The ground-state spin of Fe₁₄ as a triangulated polyhedron with 14 vertices

All 14 sites are Fe³⁺ (s = 5/2). H = Σ J Sᵢ·Sⱼ over 36 bonds (model values, cm⁻¹):
J = 30 on the path 1–2–…–14, 1–3, 1–4, 1–5, 2–5, 2–6, 2–7, 3–7, 3–8, 4–8, 4–9, 5–9, 6–9, 6–10, 6–14, 7–12, 7–14, 8–11, 8–12, 9–11, 10–13, 10–14, 11–13, 12–14
Without diagonalizing, which total spin from 0 to 35 has the least energy E(S)? M is the total Sᶻ.

Bounds are rounded outwards (lower ones down, upper ones up). Differences and the percentage come from the printed bounds.

Lieb–Mattis fails on the loop 1–2–3–1, with its 3 antiferromagnetic bonds. A best collinear state turns 2, 4, 6, 8, 10, 12 down and frustrates 12 bonds, for an energy −6750 + 2×2250 = −2250 and |M| = 5. Others tie with it at |M| = 0.

S(A) sums the spins on the sites A, and a ⊗ b → c gives the sizes of two spins and of their sum. In a coupled state Sᵢ acts as gᵢS(A) (projection theorem), with g = 1 at first. Joining A to B adds the energy K times the product S(A)·S(B), where K = Σ J gᵢgⱼ over the bonds between them:
  Align S(2,4) to 5: g = 1/2.
  Align S(3,5) to 5: g = 1/2.
  Align S(6,8) to 5: g = 1/2.
  Align S(7,9) to 5: g = 1/2.
  Align S(10,12) to 5: g = 1/2.
  Align S(11,14) to 5: g = 1/2.
  S(6,8) with S(7,9), 5 ⊗ 5 → 1: product (2 − 30 − 30)/2 = −29, K = 4×30×(1/2)×(1/2) = 30, energy −870; g scales by 1/2 and 1/2.
  S(6,7,8,9) with S₁₃, 1 ⊗ 5/2 → 7/2: product (15.75 − 2 − 8.75)/2 = 2.5, K = 0, energy 0; g scales by (2 + 2.5)/15.75 = 2/7 and 5/7.
  S₁ with S(2,4), 5/2 ⊗ 5 → 9/2: product (24.75 − 8.75 − 30)/2 = −7, K = 2×30×(1/2) = 30, energy −210; g scales by (8.75 − 7)/24.75 = 7/99 and 92/99.
  S(10,12) with S(11,14), 5 ⊗ 5 → 3: product (12 − 30 − 30)/2 = −24, K = 4×30×(1/2)×(1/2) = 30, energy −720; g scales by 1/2 and 1/2.
  S(6,7,8,9,13) with S(10,11,12,14), 7/2 ⊗ 3 → 1/2: product (0.75 − 15.75 − 12)/2 = −13.5, K = 8×30×(1/14)×(1/4) + 4×30×(1/4)×(5/7) = 180/7, energy −2430/7; g scales by (15.75 − 13.5)/0.75 = 3 and −2.
  S(1,2,4) with S(3,5), 9/2 ⊗ 5 → 1/2: product (0.75 − 24.75 − 30)/2 = −27, K = 2×30×(7/99)×(1/2) + 4×30×(46/99)×(1/2) = 30, energy −810; g scales by (24.75 − 27)/0.75 = −3 and 4.
  S(1…5) with S(6…14), 1/2 ⊗ 1/2 → 0: product (0 − 0.75 − 0.75)/2 = −0.75, K = 4×30×(−46/33)×(3/14) + 4×30×(3/14)×2 = 1200/77, energy −900/77.
So min E ≤ −870 − 210 − 720 − 2430/7 − 810 − 900/77 < −2968.8, with S = 0. A matrix-product state certifies E(0) ≤ −3135.2. Any sector with a lower bound above that is out.

Split H − 223M into solvable pieces and their symmetry images, whose minima add up to a lower bound. M′ is a piece's own M:
  7.5 S(1,2,3)² − 55.5M′ is least at spin 7/2: 7.5×15.75 − 55.5×(7/2) = −76.125 [8 images]
  7.5 S(2,3,7)² − 37.5M′ is least at spin 3/2: 7.5×3.75 − 37.5×(3/2) = −28.125 [8 images]
  7.5 S(2,6,7)² − 37M′ is least at spin 3/2: 7.5×3.75 − 37×(3/2) = −27.375 [8 images]
Bonds in several pieces get their full J: 2×15 = 30 on 1–2, 2–3, 2–6, 6–7 (and bonds equivalent by symmetry). The pieces' fields total 4×55.5 = 222 on 1, 13; 2×55.5 + 2×37.5 + 37 = 223 on 2, 3, 4, 5, 10, 11, 12, 14; 2×37.5 + 4×37 = 223 on 6, 7, 8, 9. The field missing on single spins costs at most 2×1×(5/2) = 5. Subtract the squares' s(s+1) terms, 4725. The sum is −8×76.125 − 8×28.125 − 8×27.375 − 5 − 4725 = −5783, so at M = S, E(S) ≥ −5783 + 223S. That reaches −3135.2 at S ≈ 11.87, and excludes S ≥ 12.

A moment bound minimizes ⟨H⟩ requiring only ⟨O†O⟩ ≥ 0 for spin polynomials O of a given degree (at degree 3, scalars and vectors on connected sites), and that S² acts as S(S+1) in the moments used. Optimality adds two facts about a sector's lowest state: ⟨[H, Sᵢ·Sⱼ×Sₖ]⟩ = 0, and ⟨[O, [H, O]]⟩ ≥ 0 for O = Σ c Sᵢ·Sⱼ. Certified bounds on E(S) (costs are for S = 0), with a dash where one wasn't run:
S | multiplets | degree 1 (13 moments, <0.1 s) ≥ | degree 2 (350, 0.3 s) ≥ | + optimality (350, 0.6 s) ≥ | + degree 3 (3700, 27 s) ≥ | trial ≤
0 | 5.6×10⁷ | −3675.1 | −3262.6 | −3250.3 | −3193.6 | −3135.2
1 | 1.7×10⁸ | −3660.1 | −3248.2 | −3235.8 | −3181.0 | −3123.8
2 | 2.6×10⁸ | −3630.1 | −3218.2 | −3205.9 | −3153.0 | −3094.7
3 | 3.4×10⁸ | −3585.1 | −3172.5 | −3160.5 | −3109.5 | –
4 | 4.0×10⁸ | −3525.1 | −3111.2 | – | – | –
5 | 4.4×10⁸ | −3450.1 | −3034.2 | – | – | –
6 | 4.5×10⁸ | −3360.1 | −2941.4 | – | – | –
7 | 4.4×10⁸ | −3255.1 | −2833.0 | – | – | –
8 | 4.2×10⁸ | −3135.1 | −2708.7 | – | – | –
9 | 3.8×10⁸ | −3000.1 | – | – | – | –
10 | 3.3×10⁸ | −2850.1 | – | – | – | –
11 | 2.8×10⁸ | −2685.1 | – | – | – | –
The spins not listed are already excluded.

Degree 1 removes S = 8 to 11; degree 2 removes S = 4 to 7; optimality removes none; degree 3 removes S = 3. E(0) is enclosed to 58.4 cm⁻¹ (1.9% of 3135.2). The bounds don't decide among S = 0, 1 and 2. The trial energy for S = 1 is 11.4 cm⁻¹ above that for 0, and E(1) is enclosed to 57.2.

Uncertified, symmetrized ⟨Sᵢ·Sⱼ⟩ at S = 0 in the last relaxation (trial state in brackets), for one bond of each symmetry class: −3.59 (−3.53) on 1–2, −2.41 (−3.71) on 2–3, −3.32 (−1.99) on 2–6, −1.36 (−3.72) on 6–7.